Bazley's bounds for two electrons on a 3-sphere

Two electrons on the surface of a 3-sphere in ℝ⁴ have H = −½(∇₁² + ∇₂²) + V, with V = 5/r along the chord r, for unit radius. For a radius of 5 bohr the energy is E/25 hartree. E is the third level of symmetry ¹D°, whose states are functions of r times (x₁y₂ − x₂y₁)(z₁ − z₂) + (x₁z₂ − x₂z₁)(y₁ − y₂).

Bounds are rounded outwards (lower ones down, upper ones up). Gaps and other percentages come from the printed numbers.

Write the state as f(r) times the free state with orbital momenta 1 and 2. On f, H = 11/2 + K + V, and means ⟨…⟩ have the weight r⁶(4 − r²)^(3/2) on [0, 2]. Here Krᵏ = ¼k(k + 10) rᵏ − k(k + 5) rᵏ⁻², so Kr² = −14 + 6r² and Kr⁴ = −36r² + 14r⁴. ⟨Krᵏ⟩ = 0 and ⟨r⟩ = μ = (16384/3465)/π ≈ 1.505105 give ⟨r²⟩ = 7/3, ⟨r³⟩ = (32/13)μ, ⟨r⁴⟩ = 6, ⟨r⁵⟩ = (256/39)μ, ⟨r⁶⟩ = 33/2, ⟨r⁷⟩ = (4096/221)μ, ⟨r⁸⟩ = 143/3 and ⟨r⁹⟩ = (229376/4199)μ.

K has eigenfunctions f₀ = 1, f₁ = 1 − (3/7)r² and f₂ = 1 − r² + (2/9)r⁴, at 0, 6 and 14, and ⟨f₁²⟩ = ⟨1 − (6/7)r² + (9/49)r⁴⟩ = 1 − 2 + 54/49 = 5/49 and ⟨f₂²⟩ = ⟨1 − 2r² + (13/9)r⁴ − (4/9)r⁶ + (4/81)r⁸⟩ = 1 − 14/3 + 26/3 − 22/3 + 572/243 = 5/243. If P projects on the first n, Schwarz's inequality gives Bazley's V ≥ P(PV⁻¹P)⁻¹P. K plus this smaller operator is an n × n matrix with all other levels untouched, so its levels are lower bounds. V⁻¹ = r/5 needs
⟨f₀|r|f₀⟩ = ⟨r⟩ = μ
⟨f₀|r|f₁⟩ = ⟨r − (3/7)r³⟩ = μ − (96/91)μ = −(5/91)μ
⟨f₁|r|f₁⟩ = ⟨r − (6/7)r³ + (9/49)r⁵⟩ = μ − (192/91)μ + (768/637)μ = (61/637)μ
⟨f₀|r|f₂⟩ = ⟨r − r³ + (2/9)r⁵⟩ = μ − (32/13)μ + (512/351)μ = −(1/351)μ
⟨f₁|r|f₂⟩ = ⟨r − (10/7)r³ + (41/63)r⁵ − (2/21)r⁷⟩ = μ − (320/91)μ + (10496/2457)μ − (8192/4641)μ = −(407/41769)μ
⟨f₂|r|f₂⟩ = ⟨r − 2r³ + (13/9)r⁵ − (4/9)r⁷ + (4/81)r⁹⟩ = μ − (64/13)μ + (256/27)μ − (16384/1989)μ + (917504/340119)μ = (6359/340119)μ.
Normalized, V⁻¹ ≈ [[0.3010, −0.05178, −0.005979], [−0.05178, 0.2825, −0.06401], [−0.005979, −0.06401, 0.2735]], which is inverted before rounding.
For n = 3, inverting and adding K gives [[3.4445, 0.6847, 0.2355], [0.6847, 9.8742, 0.9217], [0.2355, 0.9217, 17.8769]], with third eigenvalue 17.988 < 24, so E − 11/2 ≥ 17.988.

Rayleigh–Ritz in the same functions gives upper bounds. Here are the bounds on E − 11/2, with gaps relative to V's shift of this level, about 4.24.
n | lower | upper | gap
3 | 17.988 | 18.449 | 11%
4 | 18.189 | 18.250 | 1.4%
8 | 18.2341 | 18.2357 | 0.038%
16 | 18.235486 | 18.235523 | 0.00087%
32 | 18.23552040 | 18.23552117 | 1.8×10⁻⁵%
The last step divides the gap by 0.00087/(1.8×10⁻⁵) ≈ 48 ≈ 2^5.6, and 97% of the rest is the lower bound's, measured from the middle of the final enclosure. Even functions miss the cusp f′(0)/f(0) = 5/6. Inner projections and Rayleigh–Ritz on 8 powers of r, odd ones included (40 ms), give 18.23552115072 ≤ E − 11/2 ≤ 18.23552115073. Altogether 23.73552115072 ≤ E ≤ 23.73552115073.